Which operators carry a lower bound: the π electrons of crotonaldehyde with its C1–C2 bond stretched to 2.10 Å

Crotonaldehyde (C₄H₆O, SMILES C/C=C/C=O, with its heavy atoms numbered from the left), with its C1–C2 bond stretched from 1.48 to 2.10 Å. Bond lengths in Å: C2–C3 1.33; C4–O 1.21. We keep 4 electrons in 4 atom-centred combinations of RHF/6-31G orbitals, and freeze the other 34. They are 1 = p(C2), 2 = p(C3), 3 = p(C4), 4 = p(O).

Let a_p and b_p remove an up and a down electron from orbital p, and E_pq = a_p†a_q + b_p†b_q. Then H = Σ h_pq E_pq + ½ Σ (pq|rs) (E_pq E_rs − δ_qr E_ps) is defined by these rounded integrals, with h_pq = h_qp and (pq|rs) = (qp|rs) = (rs|pq). Any others are set to zero. That can drop small repulsion integrals, apart from their mean field, which we add to h. With that and the rounding, this H is only a model of the active space. Energies are in millihartree.
h11 = −1001, h22 = −1194, h33 = −1274, h44 = −1413, h12 = −141, h13 = 8, h14 = −3, h23 = −113, h24 = 10, h34 = −158
(11|11) = 616, (11|22) = 331, (11|33) = 204, (11|44) = 144, (22|22) = 626, (22|33) = 315, (22|44) = 212, (33|33) = 647, (33|44) = 370, (44|44) = 818
(12|12) = 6, (23|23) = 4, (34|34) = 5
(11|12) = −12, (11|14) = 4, (11|23) = −2, (11|34) = −3, (22|12) = −13, (22|23) = −6, (22|24) = 5, (22|34) = −4, (33|12) = −3, (33|23) = −8, (33|34) = −8, (44|12) = −2, (44|13) = −2, (44|14) = 4, (44|23) = −5, (44|24) = 4, (44|34) = −17

E₀ is the lowest energy of this finite-basis H for N↑ = 2 up and N↓ = 2 down electrons. Write u_p = a_p†a_p and d_p = b_p†b_p for the occupations. ⟨H⟩ is linear in the moments, the expectation values of normal-ordered products, which make up the reduced density matrices (RDMs). As H is real, we can take the state to be real, so that a product and its adjoint have the same moment. We also average every state over exchanging up and down, so that ⟨d1⟩ = ⟨u1⟩ and so on. Minimizing ⟨H⟩ over all values of the moments that meet a chosen set of necessary conditions is a semidefinite program, and gives a lower bound (the variational 2-RDM method, or bootstrap).

The N-representability conditions that we impose are:
- Sum rules: ⟨(N↑ − 2)X⟩ = ⟨(N↓ − 2)X⟩ = 0, where X is 1, a_p†a_q or b_p†b_q.
- The square O†O has ⟨O†O⟩ ≥ 0 for every real combination O of the operators in a chosen basis, so that their moment matrix ⟨A†B⟩ is positive semidefinite. It has a block for each way of changing N↑ and N↓, up to exchanging them: a†a (with b†b and 1), a†b, aa, ba, a†a†, a†b†, a and a†. Complete blocks give the P (pair), Q (hole pair) and G (particle–hole) conditions.

For a cubic operator O, the three-body terms cancel in the anticommutator {O†, O} = O†O + OO†, which we take as its square. So ⟨{O†, O}⟩ ≥ 0 is one more condition on the same moments (Erdahl). Cubic operators in the basis get blocks of their own, with entries ⟨{A†, B}⟩. The blocks are a†aa (with b†ba) and b†aa, which if complete give the T2 condition, and aaa and baa, which give T1.

This H is small enough to diagonalize, so we do that first. To make a trial state, we take the main kets of the exact lowest state, and optimize and round their amplitudes. This trial state, which we don't normalize, gives an upper bound. In its kets, pq creates the singlet pair a_p†b_q† + a_q†b_p†, and pp creates a_p†b_p†.
ψ = 200|12 44⟩ + 198|12 34⟩ + 152|22 44⟩ + 148|22 34⟩ + 127|11 34⟩ + 110|11 44⟩ + 88|12 33⟩ − 69|14 33⟩ + 67|13 44⟩ + 59|22 33⟩ + 56|11 33⟩ + 53|23 44⟩ − 47|24 33⟩ − 43|14 22⟩ − 28|14 23⟩ + 26|11 24⟩ − 15|13 22⟩ + 11|33 44⟩ + 10|11 23⟩
Its energy is U ≈ −3780.936, and its correlation energy, counted from the determinant of its most occupied natural orbitals, is 63. The orbitals hold 0.93, 1.02, 0.80 and 1.25 electrons. By the gap we mean U minus the lower bound, and by a gain or loss a rise or fall of the lower bound. We also use E₀ to judge our progress and decide when to stop.

With every linear and quadratic operator in the basis the gap is 1.454, and we keep those throughout. We start with all 140 cubic operators as well. The bound is then −3780.948, and the gap is 0.012. The question is which of our operators the bound needs, if we let the gap grow to a limit of about 1.0. Choices are made before rounding, and ties or very near ties are broken arbitrarily. Gains, losses and computed bounds follow from the rounded gaps, so a very small gain or loss shows as zero. Moments, matrix entries, weights and other diagnostics are each rounded from unrounded values, so they can disagree in the last digits, or show as zero when small. Numbers are computed in floating point unless they are called proved. Proved bounds are rounded outwards, and the windows between them come from the printed numbers, as do percentages. By the minimizer we mean the optimal moments, taken near their analytic centre if they aren't unique.

block | operators | gap without it | gap with no other cubic block
a†aa | 88 | 0.022 | 0.012
b†aa | 24 | 0.012 | 0.022
aaa | 4 | 0.012 | 1.454
baa | 24 | 0.012 | 0.022

To make the search smaller, we first try removing each whole block, largest first, and do so unless the total loss would be too great. That removes blocks a†aa, b†aa and aaa, which leaves a gap of 0.022. We then try removing each operator in turn, and drop b4a2a1, b1a3a1, b3a4a2 and b1a4a3, which add little. That leaves a gap of 0.023. From here we remove one operator at a time. Removing an operator is like adding an infinite ε to its diagonal entry in the moment matrix. As ε grows, the bound falls at the rate Z, the operator's diagonal entry in the certificate's Gram matrix. But Z shrinks as other operators take over, at first over the range r = −Z/(dZ/dε). So Zr is a rough guide to the loss. It is usually too low, and far too low if the others can't take over fully. One extra solve gives Z and r for every operator, from the interior-point solver's Hessian on the central path at a barrier weight of gap/200. The first time, we try every removal by solving again. After that we try the four with the least Zr, five at random, and those that lost least when last tried. We take the one that loses least, and the tables show it with a random sample of the others that we tried.

Next we remove b1a3a2, which leaves a gap of 0.025.

With 19 operators left, the gap is 0.025. We try 13 removals, and show 6.
operator | Z | r | Zr | loss
b1a2a1 | 306 | 0.000055 | 0.017 | 0.013
b2a2a1 | 86 | 0.000039 | 0.003 | 0.005
b3a3a1 | 132 | 0.000074 | 0.010 | 0.012
b4a4a1 | 88 | 0.00011 | 0.010 | 0.014
b2a4a2 | 186 | 0.00011 | 0.020 | 0.025
b3a4a3 | 127 | 0.000047 | 0.006 | 0.012
We remove b2a2a1, which takes three electrons from p(C2) and p(C3). That makes b4a4a1 matter more: its loss rises from 0.014 to 0.028.

With 18 operators left, the gap is 0.030. We try 16 removals, and show 5.
operator | Z | r | Zr | loss
b1a2a1 | 347 | 0.000078 | 0.027 | 0.021
b3a3a1 | 148 | 0.00050 | 0.074 | 0.031
b4a4a1 | 136 | 0.00051 | 0.069 | 0.028
b4a3a2 | 35 | 0.00058 | 0.020 | 0.016
b2a4a2 | 158 | 0.000056 | 0.009 | 0.056
We remove b4a3a2, which takes three electrons from p(C3), p(C4) and p(O).

With 17 operators left, the gap is 0.046. We try 9 removals, and show 7.
operator | Z | r | Zr | loss
b2a3a1 | 19 | 0.0066 | 0.13 | 0.065
b1a4a1 | 167 | 0.00089 | 0.15 | 0.083
b2a4a1 | 95 | 0.00077 | 0.073 | 0.031
b3a3a2 | 32 | 0.0013 | 0.042 | 0.023
b1a4a2 | 74 | 0.00064 | 0.047 | 0.027
b4a4a2 | 14 | 0.00025 | 0.004 | 0.022
b2a4a3 | 45 | 0.00020 | 0.009 | 0.024
We remove b4a4a2, which takes three electrons from p(C3) and p(O). That makes b3a3a1 matter more: its loss rises from 0.028 to 0.059.
The new minimizer has this moment matrix. For A = b4a4a3, B = b4a4a2, C = b3a3a2 and D = b2a4a2,
⟨{A†, A}⟩ = 1 − ⟨u3⟩ − 2⟨u4⟩ + ⟨u3u4⟩ + ⟨u3d4⟩ + ⟨u4d4⟩ = 0.01792
⟨{A†, B}⟩ = −⟨a2†a3⟩ + ⟨u4a2†a3⟩ + ⟨d4a2†a3⟩ = 0.04702, ⟨{B†, B}⟩ = 1 − ⟨u2⟩ − 2⟨u4⟩ + ⟨u2u4⟩ + ⟨u2d4⟩ + ⟨u4d4⟩ = 0.17916
⟨{A†, C}⟩ = −⟨a2†b3†b4a4⟩ = 0.01145, ⟨{B†, C}⟩ = ⟨a3†b3†b4a4⟩ = 0.11714, ⟨{C†, C}⟩ = 1 − ⟨u2⟩ − 2⟨u3⟩ + ⟨u2u3⟩ + ⟨u2d3⟩ + ⟨u3d3⟩ = 0.1539
⟨{A†, D}⟩ = ⟨a2†b2†b4a3⟩ = 0.00100, ⟨{B†, D}⟩ = −⟨a2†a4⟩ + ⟨d2a2†a4⟩ + ⟨d4a2†a4⟩ = 0.0126, ⟨{C†, D}⟩ = ⟨a2†b4†b3a3⟩ = 0.0608, ⟨{D†, D}⟩ = 1 − 2⟨u2⟩ − ⟨u4⟩ + ⟨u2u4⟩ + ⟨u2d2⟩ + ⟨u2d4⟩ = 0.165
So O = A − 0.46B + 0.3C − 0.08D has ⟨{O†, O}⟩ = −0.00013, against 0.00014 in ψ.

With 16 operators left, the gap is 0.068. We try 11 removals, and show 5.
operator | Z | r | Zr | loss
b4a3a1 | 44 | 0.00024 | 0.011 | 0.043
b4a4a1 | 156 | 0.00054 | 0.084 | 0.042
b3a3a2 | 18 | 0.0022 | 0.040 | 0.043
b1a4a2 | 75 | 0.0017 | 0.13 | 0.043
b2a4a3 | 61 | 0.00029 | 0.018 | 0.038
We remove b2a4a3, which takes three electrons from p(C3), p(C4) and p(O). That makes b4a4a1 matter more: its loss rises from 0.042 to 0.118.

With 15 operators left, the gap is 0.106. We try 13 removals, and show 8.
operator | Z | r | Zr | loss
b1a2a1 | 586 | 0.0015 | 0.88 | 0.277
b3a3a1 | 207 | 0.0019 | 0.39 | 0.136
b4a3a1 | 32 | 0.00044 | 0.014 | 0.088
b1a4a1 | 127 | 0.0011 | 0.14 | 0.099
b2a4a1 | 95 | 0.0063 | 0.60 | 0.081
b4a4a1 | 185 | 0.0022 | 0.41 | 0.118
b2a3a2 | 33 | 0.0063 | 0.21 | 0.175
b1a4a2 | 77 | 0.010 | 0.77 | 0.083
We remove b2a4a1, which takes three electrons from p(C2), p(C3) and p(O).
The new minimizer has ⟨u1u4⟩ = 0.2602 (0.2619 in ψ). For A = b2a4a1, B = b1a4a2, C = b3a3a1 and D = b3a2a1,
⟨{A†, A}⟩ = 1 − ⟨u1⟩ − ⟨u2⟩ − ⟨u4⟩ + ⟨u1u4⟩ + ⟨u1d2⟩ + ⟨u2d4⟩ = 0.29776
⟨{A†, B}⟩ = ⟨a1†b2†b1a2⟩ = 0.31958, ⟨{B†, B}⟩ = 1 − ⟨u1⟩ − ⟨u2⟩ − ⟨u4⟩ + ⟨u1d2⟩ + ⟨u1d4⟩ + ⟨u2u4⟩ = 0.36675
⟨{A†, C}⟩ = ⟨a2†b4†b3a3⟩ = 0.06073, ⟨{B†, C}⟩ = 0, ⟨{C†, C}⟩ = 1 − ⟨u1⟩ − 2⟨u3⟩ + ⟨u1u3⟩ + ⟨u1d3⟩ + ⟨u3d3⟩ = 0.1876
⟨{A†, D}⟩ = ⟨a2†b3†b2a4⟩ = 0.0022, ⟨{B†, D}⟩ = −⟨a1†b3†b1a4⟩ = 0.0163, ⟨{C†, D}⟩ = −⟨a2†a3⟩ + ⟨u1a2†a3⟩ + ⟨d3a2†a3⟩ = −0.0443, ⟨{D†, D}⟩ = 1 − ⟨u1⟩ − ⟨u2⟩ − ⟨u3⟩ + ⟨u1u2⟩ + ⟨u1d3⟩ + ⟨u2d3⟩ = 0.022
So O = A − 0.86B − 0.4C − 0.2D has ⟨{O†, O}⟩ = −0.00072, against 0.00028 in ψ.

With 14 operators left, the gap is 0.187. We try 9 removals, and show 8.
operator | Z | r | Zr | loss
b3a2a1 | 280 | 0.0013 | 0.36 | 0.159
b2a3a1 | 12 | 0.011 | 0.13 | 0.190
b4a3a1 | 53 | 0.00062 | 0.033 | 0.046
b1a4a1 | 142 | 0.0010 | 0.14 | 0.091
b3a4a1 | 70 | 0.00064 | 0.045 | 0.066
b2a3a2 | 29 | 0.0043 | 0.12 | 0.151
b3a3a2 | 16 | 0.0033 | 0.053 | 0.113
b2a4a2 | 156 | 0.0011 | 0.17 | 0.138
We remove b4a3a1, which takes three electrons from p(C2), p(C4) and p(O).

With 13 operators left, the gap is 0.233. We try 9 removals, and show 6.
operator | Z | r | Zr | loss
b4a4a1 | 103 | 0.0017 | 0.18 | 0.093
b2a3a2 | 22 | 0.0051 | 0.11 | 0.140
b3a3a2 | 19 | 0.0046 | 0.087 | 0.156
b1a4a2 | 1.5 | 0.048 | 0.072 | 0.108
b2a4a2 | 145 | 0.0010 | 0.15 | 0.156
b3a4a3 | 226 | 0.0010 | 0.23 | 0.222
We remove b4a4a1, which takes three electrons from p(C2) and p(O). That makes b2a3a1 matter more: its loss rises from 0.201 to 0.278.

With 12 operators left, the gap is 0.326. We try 8 removals.
operator | Z | r | Zr | loss
b3a3a1 | 5.9 | 0.011 | 0.065 | 0.129
b1a4a1 | 91 | 0.00075 | 0.068 | 0.105
b3a4a1 | 3.8 | 0.014 | 0.053 | 0.107
b2a3a2 | 2.8 | 0.015 | 0.042 | 0.086
b3a3a2 | 15 | 0.0041 | 0.062 | 0.147
b1a4a2 | 1.4 | 0.050 | 0.070 | 0.111
b2a4a2 | 118 | 0.0013 | 0.15 | 0.236
b4a4a3 | 123 | 0.0017 | 0.21 | 0.159
We remove b2a3a2, which takes three electrons from p(C3) and p(C4).
The new minimizer has ⟨u1u4⟩ = 0.2589 (0.2619 in ψ). For A = b1a4a1, B = b2a4a2, C = b3a3a2 and D = b2a3a2,
⟨{A†, A}⟩ = 1 − 2⟨u1⟩ − ⟨u4⟩ + ⟨u1u4⟩ + ⟨u1d1⟩ + ⟨u1d4⟩ = 0.12843
⟨{A†, B}⟩ = ⟨a1†b1†b2a2⟩ = 0.13311, ⟨{B†, B}⟩ = 1 − 2⟨u2⟩ − ⟨u4⟩ + ⟨u2u4⟩ + ⟨u2d2⟩ + ⟨u2d4⟩ = 0.16663
⟨{A†, C}⟩ = 0, ⟨{B†, C}⟩ = ⟨a2†b4†b3a3⟩ = 0.06102, ⟨{C†, C}⟩ = 1 − ⟨u2⟩ − 2⟨u3⟩ + ⟨u2u3⟩ + ⟨u2d3⟩ + ⟨u3d3⟩ = 0.1511
⟨{A†, D}⟩ = 0, ⟨{B†, D}⟩ = −⟨a3†a4⟩ + ⟨u2a3†a4⟩ + ⟨d2a3†a4⟩ = 0.01635, ⟨{C†, D}⟩ = −⟨a2†a3⟩ + ⟨d2a2†a3⟩ + ⟨d3a2†a3⟩ = −0.0197, ⟨{D†, D}⟩ = 1 − 2⟨u2⟩ − ⟨u3⟩ + ⟨u2u3⟩ + ⟨u2d2⟩ + ⟨u2d3⟩ = 0.1327
So O = A − 0.97B + 0.4C + 0.2D has ⟨{O†, O}⟩ = −0.00038, against 0.00066 in ψ.

With 11 operators left, the gap is 0.412. We try 9 removals, and show 6.
operator | Z | r | Zr | loss
b1a2a1 | 424 | 0.0010 | 0.42 | 0.252
b3a3a1 | 5.1 | 0.018 | 0.092 | 0.172
b1a4a1 | 88 | 0.00073 | 0.064 | 0.080
b3a4a1 | 5.6 | 0.017 | 0.10 | 0.161
b1a4a2 | 3.1 | 0.12 | 0.37 | 0.400
b4a4a3 | 134 | 0.0023 | 0.31 | 0.224
We remove b1a4a1, which takes three electrons from p(C2) and p(O).
The new minimizer has ⟨u1u4⟩ = 0.258 (0.262 in ψ). For A = b1a4a1, B = b2a4a2, C = b3a3a2 and D = b1a4a2,
⟨{A†, A}⟩ = 1 − 2⟨u1⟩ − ⟨u4⟩ + ⟨u1u4⟩ + ⟨u1d1⟩ + ⟨u1d4⟩ = 0.12740
⟨{A†, B}⟩ = ⟨a1†b1†b2a2⟩ = 0.133189, ⟨{B†, B}⟩ = 1 − 2⟨u2⟩ − ⟨u4⟩ + ⟨u2u4⟩ + ⟨u2d2⟩ + ⟨u2d4⟩ = 0.16766
⟨{A†, C}⟩ = 0, ⟨{B†, C}⟩ = ⟨a2†b4†b3a3⟩ = 0.06157, ⟨{C†, C}⟩ = 1 − ⟨u2⟩ − 2⟨u3⟩ + ⟨u2u3⟩ + ⟨u2d3⟩ + ⟨u3d3⟩ = 0.1500
⟨{A†, D}⟩ = −⟨a1†a2⟩ + ⟨d1a1†a2⟩ + ⟨u4a1†a2⟩ = 0.02292, ⟨{B†, D}⟩ = −⟨a1†a2⟩ + ⟨d2a1†a2⟩ + ⟨d4a1†a2⟩ = 0.07062, ⟨{C†, D}⟩ = ⟨a1†b4†b3a3⟩ = 0.0283, ⟨{D†, D}⟩ = 1 − ⟨u1⟩ − ⟨u2⟩ − ⟨u4⟩ + ⟨u1d2⟩ + ⟨u1d4⟩ + ⟨u2u4⟩ = 0.367
So O = A − 0.97B + 0.38C + 0.1D has ⟨{O†, O}⟩ = −0.00026, against 0.00068 in ψ.

With 10 operators left, the gap is 0.492. We try 8 removals, and show 6.
operator | Z | r | Zr | loss
b1a2a1 | 373 | 0.0012 | 0.45 | 0.225
b3a4a1 | 5.5 | 0.019 | 0.10 | 0.174
b3a3a2 | 12 | 0.0073 | 0.088 | 0.112
b2a4a2 | 11 | 0.019 | 0.21 | 0.367
b3a4a3 | 232 | 0.0013 | 0.30 | 0.243
b4a4a3 | 139 | 0.0029 | 0.40 | 0.259
We remove b3a3a2, which takes three electrons from p(C3) and p(C4).
The new minimizer has ⟨a2†a4⟩ = −0.0300 (−0.0310 in ψ; coefficient 40 in ⟨H⟩, counting every term with this moment). For A = b3a4a3, B = b4a4a3 and C = b3a3a2,
⟨{A†, A}⟩ = 1 − 2⟨u3⟩ − ⟨u4⟩ + ⟨u3u4⟩ + ⟨u3d3⟩ + ⟨u3d4⟩ = 0.02208
⟨{A†, B}⟩ = −⟨a3†a4⟩ + ⟨d3a3†a4⟩ + ⟨d4a3†a4⟩ = 0.01480, ⟨{B†, B}⟩ = 1 − ⟨u3⟩ − 2⟨u4⟩ + ⟨u3u4⟩ + ⟨u3d4⟩ + ⟨u4d4⟩ = 0.0182
⟨{A†, C}⟩ = ⟨a2†a4⟩ − ⟨u3a2†a4⟩ − ⟨d3a2†a4⟩ = 0.0481, ⟨{B†, C}⟩ = −⟨a2†b3†b4a4⟩ = 0.0115, ⟨{C†, C}⟩ = 1 − ⟨u2⟩ − 2⟨u3⟩ + ⟨u2u3⟩ + ⟨u2d3⟩ + ⟨u3d3⟩ = 0.1500
So O = A − 0.6B − 0.27C has ⟨{O†, O}⟩ = −0.00044, against 0.00030 in ψ.

With 9 operators left, the gap is 0.604. We try 7 removals, and show 6.
operator | Z | r | Zr | loss
b1a2a1 | 376 | 0.0013 | 0.49 | 0.380
b3a3a1 | 5.4 | 0.017 | 0.092 | 0.159
b3a4a1 | 3.8 | 0.015 | 0.057 | 0.117
b1a4a2 | 2.0 | 0.11 | 0.22 | 0.416
b2a4a2 | 11 | 0.019 | 0.21 | 0.309
b4a4a3 | 134 | 0.0027 | 0.36 | 0.387
We remove b3a4a1, which takes three electrons from p(C2), p(C4) and p(O).

With 8 operators left, the gap is 0.721. We try 6 removals.
operator | Z | r | Zr | loss
b1a2a1 | 408 | 0.0013 | 0.53 | 0.351
b3a2a1 | 60 | 0.0013 | 0.078 | 0.041
b2a3a1 | 13 | 0.018 | 0.23 | 0.176
b3a3a1 | 4.3 | 0.015 | 0.065 | 0.148
b2a4a2 | 8.9 | 0.012 | 0.11 | 0.208
b3a4a3 | 147 | 0.0037 | 0.54 | 0.487
We remove b3a2a1, which takes three electrons from p(C2), p(C3) and p(C4). That makes b1a2a1 matter more: its loss rises from 0.351 to 0.611.

With 7 operators left, the gap is 0.762. We try 7 removals.
operator | Z | r | Zr | loss
b1a2a1 | 461 | 0.0024 | 1.1 | 0.611
b2a3a1 | 10 | 0.034 | 0.34 | 0.433
b3a3a1 | 3.0 | 0.078 | 0.23 | 0.381
b1a4a2 | 1.8 | 0.17 | 0.31 | 0.437
b2a4a2 | 3.7 | 0.025 | 0.093 | 0.167
b3a4a3 | 111 | 0.0051 | 0.57 | 0.477
b4a4a3 | 108 | 0.0032 | 0.35 | 0.405
We remove b2a4a2, which takes three electrons from p(C3) and p(O).

Every removal that we try now would take the gap past our limit, so we stop. A check of all the removals shows that the cheapest, of b3a3a1, would raise it to 1.175. We end with these 6 cubic operators, for which the bound is −3781.865 and the gap is 0.929:
Block baa: b1a2a1, b2a3a1, b3a3a1, b1a4a2, b3a4a3, b4a4a3

Losses don't add. Two operators that can stand in for each other lose more together than the sum, and two that need each other lose less. We try all 15 pairs that share an orbital or a block. These are the three that lose most relative to the sum, the two that lose least, and two more at random:
A | B | without A | without B | without both
b1a2a1 | b2a3a1 | 0.454 | 0.452 | 0.455
b1a2a1 | b4a4a3 | 0.454 | 0.268 | 0.525
b2a3a1 | b1a4a2 | 0.452 | 0.271 | 0.452
b3a3a1 | b1a4a2 | 0.246 | 0.271 | 0.525
b3a3a1 | b4a4a3 | 0.246 | 0.268 | 0.272
b1a4a2 | b3a4a3 | 0.271 | 0.317 | 0.525
b1a4a2 | b4a4a3 | 0.271 | 0.268 | 0.525

For comparison, a greedy search upwards from no cubic operators picks these, with the gap after each: b1†a4a1, b2†a3a1, b3†a3a2, b3†a4a3 and b4†a3a2 → 1.232; b3†a4a1 → 1.085.

The dual solution is a certificate: it writes ⟨H⟩ as the bound plus nonnegative terms, such as weighted squares. A term's slack is its value in ψ, so the slacks add up to the gap and show where the bound, or ψ, falls short. In a tight certificate, an operator's square can therefore have a large weight only if the operator nearly annihilates ψ. A certificate's split into squares isn't unique, so squares that we quote in different places can come from different splits.

The sum-of-squares certificate for the conditions that we chose, rounded to rational numbers and verified in exact arithmetic, proves E₀ ≥ −3781.866. These are some of its main squares:
weight | operator | slack
310 | d1 + 0.64 u1 + 0.63 d2 − 1.68 + … | 0.11
227 | b2a2 − 0.33 b1a1 − 0.22 b2a1 − 0.22 b1a2 + … | 0.06
196 | a4†b3 − 0.76 a4†b4 − 0.68 a3†b4 + 0.27 a3†b3 + … | 0.11
183 | u1 + 0.53 u2 + 0.41 a4†a3 − 1.02 + … | 0.11
129 | u2 + 0.74 d2 + 0.49 u3 − 1.17 + … | 0.08
376 | b1a2a1 − 0.47 b4a4a3 + 0.43 b3a4a3 − 0.2 b2a3a1 + … | 0.15
The operator a4†b4 + 0.8 a3†b4 puts an electron into the bonding combination of p(O) and p(C4), φ4 + 0.8φ3 (where φ_p is orbital p), which already holds 0.95 up electrons. So its square averages to only 0.032 in ψ, against 0.32 for a4†b4 alone.

With the trial state, we have proved −3781.866 ≤ E₀ ≤ −3780.935, a window of 0.931, or 1.5% of ψ's correlation energy. Our earlier diagonalization gave E₀ ≈ −3780.948, so the lower bound is off by 0.918 and the upper by 0.013.